Proving the ground-state spin of a dimer of edge-sharing t₂g ions with four electrons as Hund's coupling varies

The cluster has six orbitals and four electrons, with model parameters in eV:
- ions A and B: orbitals xz, yz and xy at ε = 0; U = 2, J = 0.3
Each atom has Σ εᵢnᵢ + U Σ nᵢ↑nᵢ↓, plus Kanamori's (U − 5J/2)nᵢnⱼ − 2J Sᵢ·Sⱼ + J(c†ᵢ↑c†ᵢ↓cⱼ↓cⱼ↑ + h.c.) for each pair of its orbitals. The hopping −t Σσ (c†ᵢσ cⱼσ + h.c.) has t = 0.4 for A(xy)–B(xy); t = −0.2 for A(xz)–B(yz) and A(yz)–B(xz).

Let H(λ) be this Hamiltonian with J multiplied by λ. E(S) is the finite model's lowest energy with four electrons and total spin S. Which spin is lowest at each point of 0.2 ≤ λ ≤ 1.2?

Lower bounds are rounded down, intervals where the spin is proved are rounded inwards, and those that contain a crossing outwards. Percentages come from the printed intervals.

Values on a grid prove nothing in between, but each E is a minimum of functions linear in λ, and so is concave. It therefore lies above the chord through any two lower bounds, between their points, and below the straight line ⟨H(λ)⟩ of any one trial state, whose slope is that state's energy of the J terms per unit λ. The lower bounds below come from verified Cholesky factorizations (the numbers of multiplets are 105 for S = 1 and 15 for S = 2; 0.2 s in all), and the lines from the lowest state at each point, rounded upwards.

λ | E(1) ≥ | line above E(1) | E(2) ≥ | line above E(2) | other spins ≥
0.2 | 3.2525 | 3.5581 − 1.5277λ | 3.4599 | 3.8349 − 1.8743λ | 3.2691
0.5 | 2.7742 | 3.6002 − 1.6518λ | 2.8948 | 3.842 − 1.8941λ | 2.7834
0.8 | 2.2659 | 3.6509 − 1.7312λ | 2.3227 | 3.8601 − 1.9217λ | 2.2689
0.98 | 1.9510 | 3.6822 − 1.7664λ | 1.9749 | 3.8794 − 1.9432λ | 1.9547
1.12 | 1.7019 | 3.7083 − 1.7913λ | 1.7015 | 3.9005 − 1.9632λ | 1.7089
1.2 | 1.5581 | 3.7248 − 1.8055λ | 1.5439 | 3.9155 − 1.9762λ | 1.5679

The lines above E(1) from λ = 0.5 and 0.8 meet at λ ≈ 0.63854, at a height of 2.5455. The nearest rival chord, under the other spins, is at 2.5458 there and clears both ends too, so S = 1 on that whole interval. Between λ = 0.98 and 1.12, the chord under E(2) minus the line 3.6822 − 1.7664λ above E(1) goes from 0.023772 to −0.002332, which gives S = 1 from 0.98 up to 1.107. The points were chosen one at a time, each near the middle of a long stretch that was still open. Using every interval's chords and the lines from its two ends, they decide this much:

point added | proved | share of the range left open
0.2 and 1.2 | S = 1 on (0.2, 0.29); S = 2 on (1.16, 1.2) | 87%
0.8 | S = 1 on (0.2, 0.31), (0.76, 0.93) and (1.02, 1.09); S = 2 on (1.14, 1.2) | 59%
0.5 | S = 1 on (0.2, 0.938) and (1.017, 1.098); S = 2 on (1.133, 1.2) | 11%
0.98 | S = 1 on (0.2, 1.106); S = 2 on (1.127, 1.2) | 2.1%
1.12 | S = 1 on (0.2, 1.1166); S = 2 on (1.119, 1.2) | 0.24%

The triplet and the quintet cross somewhere in 1.1166 ≤ λ ≤ 1.1190. At λ = 1.12 their lines' slopes are −1.7913 and −1.9632, so raising λ favours the quintet.